Casimir bounds for Cr₁₀V₆ as an open chain of 16

Sites 1, 3, 4, 7, 8, 9, 10, 13, 14, 16 are Cr³⁺ (s = 3/2); sites 2, 5, 6, 11, 12, 15 are V⁴⁺ (s = 1/2). H = Σ J Sᵢ·Sⱼ over 15 bonds (model values, cm⁻¹):
J = 60 on 5–6, 11–12
J = 10 on 1–2, 2–3, 4–5, 6–7, 10–11, 12–13, 14–15, 15–16
J = 8 on 3–4, 7–8, 8–9, 9–10, 13–14
Bound E₀, the lowest of its 6.7×10⁷ energies, by splitting H into solvable pieces.

Bounds are rounded outwards (lower ones down, upper ones up). Gaps, the slack and its shares come from the printed numbers.

If H is a sum of pieces, E₀ is at least the sum of their lowest eigenvalues. S(A) sums the spins on the sites A, so S(A)² = Σ s(s+1) + 2Σ Sᵢ·Sⱼ. Two such spins of sizes a and b, coupled to c (written a ⊗ b → c), have S(A)·S(B) = [c(c+1) − a(a+1) − b(b+1)]/2. Images are under (1 16)(2 15)(3 14)(4 13)(5 12)(6 11)(7 10)(8 9).

Minimizing each bond, E₀ ≥ −8×10×(1/2)×(3/2 + 1) − 5×8×(3/2)×(3/2 + 1) − 2×60×(1/2)×(1/2 + 1) = −340. That would need S₈·S(7,9) = −2×3.75 = −7.5, below its minimum −6.

A star is a site with some of its neighbours. A linear program shares the couplings among stars:
  10 S₂·S(1,3) ≥ −10×(1/2)×(3 + 1) = −20; likewise S₁₅·S(14,16)
  10 S₅·S(4,6) ≥ −10×(1/2)×(2 + 1) = −15; likewise S₁₂·S(11,13)
  10 S₆·S(5,7) ≥ −10×(1/2)×(2 + 1) = −15; likewise S₁₁·S(10,12)
  4 S₈·S(7,9) ≥ −4×(3/2)×(3 + 1) = −24; likewise S₉·S(8,10)
  8 S₃·S₄ ≥ −8×(3/2)×(3/2 + 1) = −30; likewise S₁₃·S₁₄
  40 S₅·S₆ ≥ −40×(1/2)×(1/2 + 1) = −30; likewise S₁₁·S₁₂
  4 S₇·S₈ ≥ −4×(3/2)×(3/2 + 1) = −15; likewise S₉·S₁₀
Pairs in several pieces get their full J: 40 + 2×10 = 60 on 5–6; 2×4 = 8 on 7–8, 8–9 (and pairs equivalent by symmetry). So E₀ ≥ −2×20 − 2×15 − 2×15 − 2×24 − 2×30 − 2×30 − 2×15 = −298.

Any state's mean energy bounds E₀ from above. A collinear state with 2, 4, 6, 8, 10, 12, 14, 16 down satisfies every bond and gives −5×18 − 2×15 − 8×7.5 = −180. In a coupled state Sᵢ acts as gᵢS(A) (projection theorem), with g = 1 at first. Joining A to B adds the energy K times the product S(A)·S(B), where K = Σ J gᵢgⱼ over the bonds between them:
  Align S(2,4) to 2: g = 1/4 for s = 1/2 and 3/4 for s = 3/2.
  Align S(7,9) to 3: g = 1/2.
  Align S(8,10) to 3: g = 1/2.
  Align S(13,15) to 2: g = 1/4 for s = 1/2 and 3/4 for s = 3/2.
  S₅ with S₆, 1/2 ⊗ 1/2 → 0: product (0 − 0.75 − 0.75)/2 = −0.75, K = 60, energy −45.
  S₁₁ with S₁₂, 1/2 ⊗ 1/2 → 0: product (0 − 0.75 − 0.75)/2 = −0.75, K = 60, energy −45.
  S(7,9) with S(8,10), 3 ⊗ 3 → 0: product (0 − 12 − 12)/2 = −12, K = 3×8×(1/2)×(1/2) = 6, energy −72.
  S(13,15) with S₁₄, 2 ⊗ 3/2 → 1/2: product (0.75 − 6 − 3.75)/2 = −4.5, K = 8×(3/4) + 10×(1/4) = 8.5, energy −38.25; g scales by (6 − 4.5)/0.75 = 2 and −1.
  S(13,14,15) with S₁₆, 1/2 ⊗ 3/2 → 1: product (2 − 0.75 − 3.75)/2 = −1.25, K = 10×(1/2) = 5, energy −6.25; g scales by (0.75 − 1.25)/2 = −1/4 and 5/4.
  S(2,4) with S₃, 2 ⊗ 3/2 → 1/2: product (0.75 − 6 − 3.75)/2 = −4.5, K = 10×(1/4) + 8×(3/4) = 8.5, energy −38.25; g scales by (6 − 4.5)/0.75 = 2 and −1.
  S(2,3,4) with S(13,14,15,16), 1/2 ⊗ 1 → 3/2: product (3.75 − 0.75 − 2)/2 = 0.5, K = 0, energy 0; g scales by (0.75 + 0.5)/3.75 = 1/3 and 2/3.
  S₁ with S(2,3,4,13,14,15,16), 3/2 ⊗ 3/2 → 0: product (0 − 3.75 − 3.75)/2 = −3.75, K = 10×(1/6) = 5/3, energy −6.25.
So E₀ ≤ −2×45 − 72 − 2×38.25 − 2×6.25 = −251, with S = 0.

method | certified E₀ | relative gap to −264.34
15 bonds | ≥ −340.00 | 29%
+ 14 stars | ≥ −298.00 | 13%
+ mixtures of S(A)², S(B)², S(A)·S(B) on pairs, ≤ 6 connected sites, stars or bicliques (0.1 s) | ≥ −298.00 | 13%
SDP, ⟨O†O⟩ ≥ 0 for O linear in the spins (64 moments, <0.1 s) | ≥ −374.17 | 42%
collinear | ≤ −180.00 | 32%
coupled | ≤ −251.00 | 5.0%
matrix-product state (80 multiplets kept, S = 0, 2 s) | ≤ −264.34 | 0

Uncertified ⟨Sᵢ·Sⱼ⟩, averaged over images, in the matrix-product state (coupled state in brackets): −1.06 (−0.63) on 1–2, −0.82 (−1.13) on 2–3, −3.48 (−3.38) on 3–4, −0.39 (0.00) on 4–5, −0.69 (−0.75) on 5–6, −0.39 (0.00) on 6–7, −3.24 (−3.00) on 7–8, −2.59 (−3.00) on 8–9. The last split's slack, −264.34 + 298 = 33.66, divides among its pieces by how far their means in that state (from unrounded correlations) exceed their minima:
piece | mean | minimum | share with images
10 S₅·S(4,6) | −10.8 | −15 | 25%
10 S₆·S(5,7) | −10.8 | −15 | 25%
40 S₅·S₆ | −27.56 | −30 | 14%
8 S₃·S₄ | −27.8 | −30 | 13%
4 S₇·S₈ | −13.0 | −15 | 12%
10 S₂·S(1,3) | −18.84 | −20 | 7%
4 S₈·S(7,9) | −23.35 | −24 | 4%